Beyond T2 with three-electron density matrices: singlet ScP, (6e, 8o)

The bond length is set to 2.17 Å. H is the Coulomb Hamiltonian of 6 electrons in the 8 natural orbitals of a ¹A₁ CASSCF/cc-pVDZ solution, with 15 inner orbitals (9 a₁, 3 b₁, 3 b₂) kept full. This finite model is defined by its integrals in double precision, and its lower bounds say nothing about the continuum.

Orbitals (C2v labels; main atomic weights; outer means beyond the valence shells):
1 (b₁), 2 (b₂): π; P 3p 68%, Sc 3d 29%
3 (a₁): σ; P 3p 55%, Sc 4s 24%
4 (a₁): σ*; Sc 4s 41%, P 3p 38%, non-valence 16%
5 (b₁), 6 (b₂): π*; Sc 3d 60%, P 3p 32%
7 (a₁), 8 (a₂): outer P dδ

The determinant Φ with occupations |22200000⟩ lies at −1100.3936 hartree. E is H's lowest singlet eigenvalue, in millihartree (mEh) from there, and −E will be called the correlation energy. How much of the gap that the two-electron conditions leave do the four three-electron conditions close, and which of them matter?

Energy bounds are rounded outwards (lower ones down, upper ones up). The gaps and percentages that follow come from the printed numbers, except the last sentence's shares, which are rounded to add up to 100%.

⟨H⟩ is linear in the one- and two-electron density matrices (the moments), so its minimum under conditions that every state obeys is a lower bound, here certified in interval arithmetic. The minimizing moments are called the optimum. With annihilators a, occupations n = a†a and their total N, ⟨B†B⟩ ≥ 0 for any linear combination B of monomials aa (D), a†a† (Q) or a†a (G). For aaa (T1) or a†aa (T2), the three-electron terms cancel in ⟨B†B + BB†⟩ ≥ 0. The moments are spin-invariant, and obey the sum rules ⟨X(N − 6)⟩ = ⟨XS_z⟩ = 0 for X = 1 or a†a.

Full CI (318 ¹A₁ functions) gives a state Ψ with the leading weights |22200000⟩ 0.857, |22020000⟩ 0.034, |11201100⟩ 0.023, |02202000⟩ 0.016, |20200200⟩ 0.016, |12111000⟩ 0.013. Ψ proves E ≤ −122.574 and is numerically exact, so a lower bound's gap to that is its own slack. With two-electron moments alone:
conditions | E ≥ | gap | gap over −E | seconds
DQG | −135.21 | 12.636 | 10% | 0.3
DQG+T1 | −130.98 | 8.406 | 6.9% | 0.4
DQG+T1+T2 | −124.147 | 1.573 | 1.3% | 3.1

T1 and T2 each ask only that a sum of two squares be positive. With three-electron moments as further unknowns, each square can be held positive alone: ⟨B†B⟩ ≥ 0 for B of type aaa (D3) and a†a†a† (Q3), which add up to T1, and a†aa (E3) and a†a†a (F3), which add up to T2. The sum rules, now also with X = a†a†aa, tie the 20 electron triples to the 15 pairs. The unknowns grow from 319 to 4,361, and the new conditions are matrices of these sizes, by spatial symmetry.
operators | a₁ | a₂ | b₁ | b₂
D3, Q3, spin 1/2 | 43 | 41 | 42 | 42
D3, Q3, spin 3/2 | 11 | 17 | 14 | 14
E3, F3, spin 1/2 | 132 | 124 | 128 | 128
E3, F3, spin 3/2 | 54 | 58 | 56 | 56

Each line below adds some of them to DQG+T1+T2. An eigenvalue is the least value of a condition's mean square over B with coefficients of norm 1, and the last column has those below −10⁻⁵ of the conditions left out, at the optimum found. That optimum is uncertified. Its three-electron moments do not enter ⟨H⟩ and need not be unique, so one violated inequality can sometimes be mended at no cost, even where the whole condition cannot.
added | E ≥ | gap over −E | share of the DQG+T1+T2 gap closed | seconds | eigenvalues
D3 and Q3 | −124.147 | 1.3% | 0% | 56 | E3 −0.017, F3 −0.017
E3 | −122.865 | 0.24% | 82% | 65 | D3 −0.00007, Q3 −0.00092, F3 −0.0023
F3 | −123.508 | 0.76% | 41% | 59 | D3 −0.0028, E3 −0.0042
E3 and F3 | −122.791 | 0.18% | 86% | 75 | D3 −0.00007
all four | −122.776 | 0.16% | 87% | 78 | –

With D3 and Q3, the optimum violates E3, for example on orbitals 1, 2 [π] and 8 [outer P dδ]. Take B₁ = a†₈↓a₂↑a₁↑, B₂ = a†₂↓a₈↑a₁↑ and B₃ = a†₁↓a₈↑a₂↑.
rounded mean of | Ψ | optimum
B₁†B₁ = n₁↑n₂↑(1−n₈↓) = n₁↑n₂↑ − n₁↑n₂↑n₈↓ | 0.91094 | 0.90617
B₂†B₂ = n₁↑(1−n₂↓)n₈↑ | 0.00106 | 0.00121
B₃†B₃ = (1−n₁↓)n₂↑n₈↑ | 0.00106 | 0.00121
B₁†B₂ = −n₁↑a†₂↑a†₂↓a₈↓a₈↑ | 0.02914 | 0.02930
B₁†B₃ = n₂↑a†₁↑a†₁↓a₈↓a₈↑ | −0.02914 | −0.02930
B₂†B₃ = −n₈↑a†₁↑a†₁↓a₂↓a₂↑ | −0.00094 | −0.00031
For B = B₁ − 13B₂ + 13B₃, the last column gives ⟨B†B⟩ = 0.90617 + 169×0.00121 + 169×0.00121 − 26×0.02930 − 26×0.02930 + 338×0.00031 = −0.10367, against 0.07166 in Ψ. T2 lets this pass, because the optimum's ⟨BB†⟩ is about 13, which makes up for it. Imposing this 3×3 block alone gains next to nothing.

With F3, the optimum violates E3, for example on orbitals 5, 6 [π*] and 7, 8 [outer P dδ]. Take B₁ = a†₅↓a₈↑a₆↓ and B₂ = a†₅↓a₇↓a₅↑.
rounded mean of | Ψ | optimum
B₁†B₁ = (1−n₅↓)n₆↓n₈↑ = n₆↓n₈↑ − n₅↓n₆↓n₈↑ | 0.0006 | 0.0000
B₂†B₂ = n₅↑(1−n₅↓)n₇↓ | 0.0006 | −0.0001
B₁†B₂ = (1−n₅↓)a†₆↓a†₈↑a₇↓a₅↑ | −0.0002 | −0.0007
The last column's −0.0001 for B₂ is already impossible, and the cross term makes it worse. For B = B₁ + B₂, ⟨B†B⟩ = 0.0000 − 0.0001 − 2×0.0007 = −0.0015, against 0.0008 in Ψ. T2 lets this pass, because the optimum's ⟨BB†⟩ is about 0.062, which makes up for it. Imposing this 2×2 block alone gains next to nothing.

The optima can be compared with Ψ. In this selection, n with no arrow counts both spins, and S is an orbital's spin.
rounded mean of | Ψ | all four | DQG+T1+T2 | DQG
n₁, n₂ | 1.904 | 1.903 | 1.899 | 1.883
n₃ | 1.882 | 1.881 | 1.878 | 1.865
n₄ | 0.112 | 0.112 | 0.115 | 0.128
n₅, n₆ | 0.089 | 0.090 | 0.093 | 0.104
n₇, n₈ | 0.011 | 0.011 | 0.011 | 0.016
a†₄↑a†₄↓a₃↓a₃↑ | −0.189 | −0.189 | −0.190 | −0.210
a†₅↑a†₅↓a₁↓a₁↑ | −0.131 | −0.131 | −0.135 | −0.153
a†₇↑a†₇↓a₁↓a₁↑ | −0.030 | −0.030 | −0.030 | −0.044
S₁·S₅ | −0.028 | −0.028 | −0.027 | −0.027
S₃·S₄ | −0.019 | −0.019 | −0.018 | −0.016

So −122.776 ≤ E ≤ −122.574. The three-electron conditions divide the gap by about 1.573/0.202 = 7.8, for 25 times the run time. What is left is the sum of the certificate's squares in Ψ. In the one found, before rounding, E3 holds 80%, F3 holds 13% and D3 holds 7%.